Borromean windows of AABC and its parts, in barrier-ringed wells

Particles move in the three-dimensional continuum at zero total momentum, with H = Σkᵢpᵢ² + gΣxᵢⱼ v(rᵢⱼ), p = −i∇ and v(r) = −exp(−r²) + 0.3 exp(−(r/2)²). Here k = ħ²/2m is 1/10 for A, 1 for B and 1/2 for C, and x is 0.091 for AA, 1 for AB, 0.55 for AC and 0.68 for BC. Like particles are bosons. For AAB, AAC, ABC and AABC, numbered as written, bound the critical g above which H has negative spectrum. Which can be bound while none of their parts is?

Bounds are rounded outwards (lower ones down, upper ones up), which can only narrow a proved window. The table's ratios come from the printed bounds, and are also rounded outwards.

Counting nodes at zero energy shows that p² + gv first binds at g₀ ∈ [8.9724, 8.9725]. So a pair binds at g₀(kᵢ + kⱼ)/x, which is in [19.719, 19.720] for AA, [9.869, 9.870] for AB, [9.788, 9.789] for AC and [19.792, 19.793] for BC.
If the kinetic energy T is at least Σaᵢⱼpᵢⱼ², with each pᵢⱼ conjugate to rᵢⱼ, then H ≥ 0 for g ≤ g₀ min(a/x). The naive shares (kᵢ + kⱼ)/(number of bodies − 1) drop each pair's overall motion, and Hall and Post's (kᵢ + kⱼ)(mᵢ + mⱼ)/Σm do not. Better still, take a simplex with squared edges Dᵢⱼ, put (Dⱼₗ − Dᵢₗ)/2Dᵢⱼ of each spectator's pₗ into pᵢⱼ, match T whenever pᵢ = −pⱼ and the rest vanish, and tune D until a is nearly proportional to x. Shares and their equations are exact rationals, used unrounded, and decimals of a/x are rounded down. In the other direction, a trial state has negative energy above g = ⟨T⟩/⟨−Σxv⟩.

AAB. For AA and AB, the naive a/x = (1.098, 11/20) gives 4.934, and Hall and Post's (2.093, 0.5761) gives 5.168. Edges D₁₂ = 23 and D₁₃ = 38 give p₁₂ = (p₁ − p₂)/2 and p₁₃ = (p₁ − p₃)/2 + (15/76)p₂. Matching needs
a₁₂ + 0.1832 a₁₃ ≈ 0.2
(1/4) a₁₂ + 1.4863 a₁₃ ≈ 1.1
so T ≈ 0.06649 p₁₂² + 0.7289 (p₁₃² + p₂₃²). Now a/x ≥ (0.7306, 0.7288), and nothing binds up to 6.539.

AAC. For AA and AC, the naive a/x = (1.098, 6/11) gives 4.894, and Hall and Post's (1.998, 0.5950) gives 5.338. Edges D₁₂ = 21 and D₁₃ = 27 give p₁₂ = (p₁ − p₂)/2 and p₁₃ = (p₁ − p₃)/2 + (1/9)p₂. Matching needs
a₁₂ + 0.3025 a₁₃ ≈ 0.2
(1/4) a₁₂ + 1.3735 a₁₃ ≈ 0.6
so T ≈ 0.07182 p₁₂² + 0.4238 (p₁₃² + p₂₃²). Now a/x ≥ (0.7892, 0.7705), and nothing binds up to 6.913.

ABC. For AB, AC and BC, the naive a/x = (11/20, 6/11, 1.102) gives 4.894, and Hall and Post's (0.9307, 1.006, 0.5090) gives only 4.566. Edges D₁₂ = 31, D₁₃ = 23 and D₂₃ = 44 give p₁₂ = (p₁ − p₂)/2 + (21/62)p₃, p₁₃ = (p₁ − p₃)/2 + (13/46)p₂ and p₂₃ = (p₂ − p₃)/2 − (1/11)p₁. Matching needs
a₁₂ + 0.0473 a₁₃ + 0.3492 a₂₃ ≈ 1.1
0.0260 a₁₂ + a₁₃ + 0.1674 a₂₃ ≈ 0.6
0.7034 a₁₂ + 0.6125 a₁₃ + a₂₃ ≈ 1.5
so T ≈ 0.8693 p₁₂² + 0.4777 p₁₃² + 0.5959 p₂₃². Now a/x ≥ (0.8693, 0.8684, 0.8763), and nothing binds up to 7.791.

AABC. For AA, AB, AC and BC, the naive a/x = (0.7326, 11/30, 4/11, 25/34) gives 3.262, and Hall and Post's (1.911, 0.5260, 0.5691, 0.2877) gives only 2.581. Edges D₁₂ = 44, D₁₃ = 86, D₁₄ = 69 and D₃₄ = 118 give p₁₂ = (p₁ − p₂)/2, p₁₃ = (p₁ − p₃)/2 + (21/86)p₂ + (49/172)p₄, p₁₄ = (p₁ − p₄)/2 + (25/138)p₂ + (16/69)p₃ and p₃₄ = (p₃ − p₄)/2 − (17/236)(p₁ + p₂). Matching needs
a₁₂ + 0.1309 a₁₃ + 0.2033 a₁₄ ≈ 0.2
(1/4) a₁₂ + 1.5538 a₁₃ + 0.0745 a₁₄ + 0.3272 a₃₄ ≈ 1.1
(1/4) a₁₂ + 0.0479 a₁₃ + 1.4640 a₁₄ + 0.1832 a₃₄ ≈ 0.6
1.2321 a₁₃ + 1.0713 a₁₄ + a₃₄ ≈ 1.5
so T ≈ 0.05497 p₁₂² + 0.5965 (p₁₃² + p₂₃²) + 0.3294 (p₁₄² + p₂₄²) + 0.4122 p₃₄². Now a/x ≥ (0.6040, 0.5964, 0.5988, 0.6062), and nothing binds up to 5.351.

Sums of correlated Gaussians (their number and time in brackets) give upper bounds. The last column is the critical g relative to the g at which one of the cluster's pairs first binds, so it is at most 1.
cluster | critical g ≥ | ≤, small basis | ≤, large basis | ratio
AAB | 6.539 | 6.861 (8, 0.2 s) | 6.861 (32, 1.5 s) | [0.662, 0.696]
AAC | 6.913 | 7.259 (8, 0.2 s) | 7.259 (32, 1.3 s) | [0.706, 0.742]
ABC | 7.791 | 8.287 (8, 0.1 s) | 8.284 (32, 0.6 s) | [0.795, 0.847]
AABC | 5.351 | 5.756 (10, 0.2 s) | 5.754 (48, 4.1 s) | [0.546, 0.588]
AAB is bound with no bound part for 6.861 < g ≤ 9.869. AAC is bound with no bound part for 7.259 < g ≤ 9.788. ABC is bound with no bound part for 8.284 < g ≤ 9.788. AABC is bound with no bound part for 5.754 < g ≤ 6.539.